Borromean windows of AABC and its parts, in Gaussian wells

Particles move in the three-dimensional continuum at zero total momentum, with H = Σkᵢpᵢ² + gΣxᵢⱼ v(rᵢⱼ), p = −i∇ and v(r) = −exp(−r²). Here k = ħ²/2m is 1 for A, 1/4 for B and 1 for C, and x is 0.8 for AA, 1 for AB, 1.4 for AC and 0.8 for BC. Like particles are bosons. For AAB, AAC, ABC and AABC, numbered as written, bound the critical g above which H has negative spectrum. Which can be bound while none of their parts is?

Bounds are rounded outwards (lower ones down, upper ones up), which can only narrow a proved window. The table's ratios come from the printed bounds, and are also rounded outwards.

Counting nodes at zero energy shows that p² + gv first binds at g₀ ∈ [2.684, 2.6841]. So a pair binds at g₀(kᵢ + kⱼ)/x, which is in [6.710, 6.711] for AA, [3.355, 3.356] for AB, [3.834, 3.835] for AC and [4.193, 4.194] for BC.
If the kinetic energy T is at least Σaᵢⱼpᵢⱼ², with each pᵢⱼ conjugate to rᵢⱼ, then H ≥ 0 for g ≤ g₀ min(a/x). The naive shares (kᵢ + kⱼ)/(number of bodies − 1) drop each pair's overall motion, and Hall and Post's (kᵢ + kⱼ)(mᵢ + mⱼ)/Σm do not. Better still, take a simplex with squared edges Dᵢⱼ, put (Dⱼₗ − Dᵢₗ)/2Dᵢⱼ of each spectator's pₗ into pᵢⱼ, match T whenever pᵢ = −pⱼ and the rest vanish, and tune D until a is nearly proportional to x. Shares and their equations are exact rationals, used unrounded, and decimals of a/x are rounded down. In the other direction, a trial state has negative energy above g = ⟨T⟩/⟨−Σxv⟩.

AAB. For AA and AB, the naive a/x = (5/4, 5/8) gives 1.677, and Hall and Post's (5/6, 25/24) gives 2.236. Edges D₁₂ = 31 and D₁₃ = 20 give p₁₂ = (p₁ − p₂)/2 and p₁₃ = (p₁ − p₃)/2 − (11/40)p₂. Matching needs
a₁₂ + 1.2013 a₁₃ ≈ 2
(1/4) a₁₂ + 1.0506 a₁₃ ≈ 1.25
so T ≈ 0.7993 p₁₂² + 0.9996 (p₁₃² + p₂₃²). Now a/x ≥ (0.9990, 0.9995), and nothing binds up to 2.681. A Gaussian with ⟨r²⟩ ≈ (4.21, 2.77) has ⟨T⟩ ≤ 2.054 and ⟨Σxv⟩ ≤ −0.5247, so its energy is negative from g = 3.915.

AAC. For AA and AC, the naive a/x = (5/4, 5/7) gives 1.917, and Hall and Post's (5/3, 20/21) gives 2.556. Edges D₁₂ = 35 and D₁₃ = 29 give p₁₂ = (p₁ − p₂)/2 and p₁₃ = (p₁ − p₃)/2 − (3/29)p₂. Matching needs
a₁₂ + 0.7283 a₁₃ ≈ 2
(1/4) a₁₂ + 1.1573 a₁₃ ≈ 2
so T ≈ 0.8797 p₁₂² + 1.538 (p₁₃² + p₂₃²). Now a/x ≥ (1.099, 1.098), and nothing binds up to 2.947. A Gaussian with ⟨r²⟩ ≈ (3.46, 2.90) has ⟨T⟩ ≤ 2.958 and ⟨Σxv⟩ ≤ −0.6899, so its energy is negative from g = 4.288.

ABC. For AB, AC and BC, the naive a/x = (5/8, 5/7, 25/32) gives 1.677, and Hall and Post's (25/24, 10/21, 1.302) gives only 1.278. Edges D₁₂ = 33, D₁₃ = 47 and D₂₃ = 38 give p₁₂ = (p₁ − p₂)/2 − (3/22)p₃, p₁₃ = (p₁ − p₃)/2 + (5/94)p₂ and p₂₃ = (p₂ − p₃)/2 + (7/38)p₁. Matching needs
a₁₂ + 0.1996 a₁₃ + 0.0997 a₂₃ ≈ 1.25
0.4050 a₁₂ + a₁₃ + 0.4681 a₂₃ ≈ 2
0.1322 a₁₂ + 0.3060 a₁₃ + a₂₃ ≈ 1.25
so T ≈ 0.9205 p₁₂² + 1.283 p₁₃² + 0.7357 p₂₃². Now a/x ≥ (0.9205, 0.9162, 0.9196), and nothing binds up to 2.459. A Gaussian with ⟨r²⟩ ≈ (2.62, 3.52, 2.90) has ⟨T⟩ ≤ 2.182 and ⟨Σxv⟩ ≤ −0.6073, so its energy is negative from g = 3.593.

AABC. For AA, AB, AC and BC, the naive a/x = (5/6, 5/12, 10/21, 25/48) gives 1.118, and Hall and Post's (5/7, 25/28, 20/49, 1.116) gives only 1.095. Edges D₁₂ = 37, D₁₃ = 25, D₁₄ = 34 and D₃₄ = 25 give p₁₂ = (p₁ − p₂)/2, p₁₃ = (p₁ − p₃)/2 − (6/25)p₂ − (9/50)p₄, p₁₄ = (p₁ − p₄)/2 − (3/68)p₂ and p₃₄ = (p₃ − p₄)/2 + (9/50)(p₁ + p₂). Matching needs
a₁₂ + 1.0952 a₁₃ + 0.5921 a₁₄ ≈ 2
(1/4) a₁₂ + 1.0676 a₁₃ + 0.2519 a₁₄ + 0.1024 a₃₄ ≈ 1.25
(1/4) a₁₂ + 0.466 a₁₃ + 1.2078 a₁₄ + 0.4624 a₃₄ ≈ 2
0.2048 a₁₃ + (1/2) a₁₄ + a₃₄ = 1.25
so T ≈ 0.5875 p₁₂² + 0.7348 (p₁₃² + p₂₃²) + 1.026 (p₁₄² + p₂₄²) + 0.5864 p₃₄². Now a/x ≥ (0.7344, 0.7348, 0.7330, 0.7329), and nothing binds up to 1.967. A Gaussian with ⟨r²⟩ ≈ (3.77, 2.61, 3.44, 2.59) has ⟨T⟩ ≤ 3.471 and ⟨Σxv⟩ ≤ −1.208, so its energy is negative from g = 2.874.

Sums of correlated Gaussians (their number and time in brackets) give upper bounds. The last column is the critical g relative to the g at which one of the cluster's pairs first binds, so it is at most 1.
cluster | critical g ≥ | ≤, small basis | ≤, large basis | ratio
AAB | 2.681 | 3.144 (8, 0.2 s) | 3.127 (32, 1.5 s) | [0.798, 0.933]
AAC | 2.947 | 3.481 (8, 0.2 s) | 3.464 (32, 1.2 s) | [0.768, 0.904]
ABC | 2.459 | 2.973 (8, 0.1 s) | 2.938 (32, 0.8 s) | [0.732, 0.876]
AABC | 1.967 | 2.493 (10, 0.2 s) | 2.477 (48, 4.4 s) | [0.586, 0.739]
AAB is bound with no bound part for 3.127 < g ≤ 3.355. AAC is bound with no bound part for 3.464 < g ≤ 3.834. ABC is bound with no bound part for 2.938 < g ≤ 3.355. AABC has negative spectrum before any pair does, but ABC is only excluded up to 2.459, so which of them binds first is undecided.